Temple and Schur bounds for Mn₄ as a triangle with a dangling site

All 4 sites are Mn²⁺ (s = 5/2). H = Σ J Sᵢ·Sⱼ over 4 bonds (model values, cm⁻¹):
J = 2 on 3–4
J = 1 on 1–2, 1–3, 2–3
Bound E(S), the lowest energy of total spin S, and find the ground state's spin.

Bounds are rounded outwards (lower ones down, upper ones up), and the squared elements w and the terms of Schur's sum are rounded up. Errors and differences come from the printed numbers.

With S(…) summing spins, H is H₀ = S₁·S₂ + S(1,2,4)·S₃ plus V = S₃·S₄. If S(1,2) and S(1,2,4) have spins a and b, H₀ has Kambe's levels ε = 0.5 a(a+1) − 0.5 b(b+1) + 0.5 S(S+1) − 13.125. Also S₃·S₄ ≥ −(5/2)×(5/2 + 1) = −8.75.

By Weyl, a sector's nth level is at least its nth ε − 8.75; ρ is this bound for n = 2. Its first Kambe state has ⟨H⟩ = η ≥ E, where each bond of V adds J × projection factors × the dot product of the groups it joins. V's squared elements w to other states follow from 6j symbols, and only nonzero ones are listed. Temple gives E ≥ η − Σw/(ρ − η) if η < ρ. The Schur complement gives E ≥ L if L < ρ and Σ w/(ε − 8.75 − L) ≤ η − L.

S = 2, 21 multiplets: (a, b) = (2, 9/2) at ε = −19.5, (1, 7/2) at −17, (3, 9/2) at −16.5, (2, 7/2) at −15, …
  η = −19.5 + 1×(5/9)×(−55/4) = −977/36, between −27.1389 and −27.1388, and ρ = −25.75.
  To (2, 7/2) at −15: w < 1.544
  Temple: E ≥ −27.1389 − 1.544/1.3888 ≥ −28.251.
  Schur: L = −27.546 works, as 1.544/3.796 ≤ 0.4068 ≤ 0.4071.

S = 1, 15 multiplets: (a, b) = (1, 7/2) at ε = −19, (2, 7/2) at −17, (0, 5/2) at −16.5, (1, 5/2) at −15.5, …
  η = −19 + 1×(5/7)×(−45/4) = −757/28, between −27.0358 and −27.0357, and ρ = −25.75.
  To (1, 5/2) at −15.5: w < 0.6803
  Temple: E ≥ −27.0358 − 0.6803/1.2857 ≥ −27.565.
  Schur: L = −27.262 works, as 0.6803/3.012 ≤ 0.2259 ≤ 0.2262.

S = 3, 24 multiplets: (a, b) = (3, 11/2) at ε = −19, (2, 9/2) at −16.5, (4, 11/2) at −15, (1, 7/2) at −14, …
  η = −19 + 1×(5/11)×(−65/4) = −1161/44, between −26.3864 and −26.3863, and ρ = −25.25.
  To (3, 9/2) at −13.5: w < 2.232
  Temple: E ≥ −26.3864 − 2.232/1.1363 ≥ −28.351, worse than Weyl's −27.75.
  Schur: L = −26.87 works, as 2.232/4.62 ≤ 0.4832 ≤ 0.4836.

Diagonalization certifies −27.375844 ≤ E(2) ≤ −27.375843. Errors from that upper end, relative to η − E ≈ −27.1388 + 27.375843 = 0.237043, with Schur and Ritz keeping the lowest Kambe states exactly:
  Weyl: ≥ −28.25 (369%)
  Temple: ≥ −28.251 (369%)
  1 to 3 states: ≥ −27.546 (72%), ≤ −27.1388 (100%)
  5 states: ≥ −27.3855 (4.1%), ≤ −27.361 (6.3%)
  9 states: ≥ −27.37628 (0.18%), ≤ −27.37512 (0.31%)
  16 states: ≥ −27.375844 (<0.01%), ≤ −27.375843 (<0.01%)
Second-order perturbation theory, −27.1388 − 1.544/4.5 ≈ −27.482, is too low by 45% of η − E.

For other spins Weyl gives E(0) ≥ −26.25 from (0, 5/2), E(4) ≥ −26.25 from (4, 13/2), E(5) ≥ −23.75 from (5, 15/2), and no less for the rest. So S = 2 is lowest, by between −27.262 + 27.375843 = 0.113843 and −27.0357 + 27.375844 = 0.340144 cm⁻¹.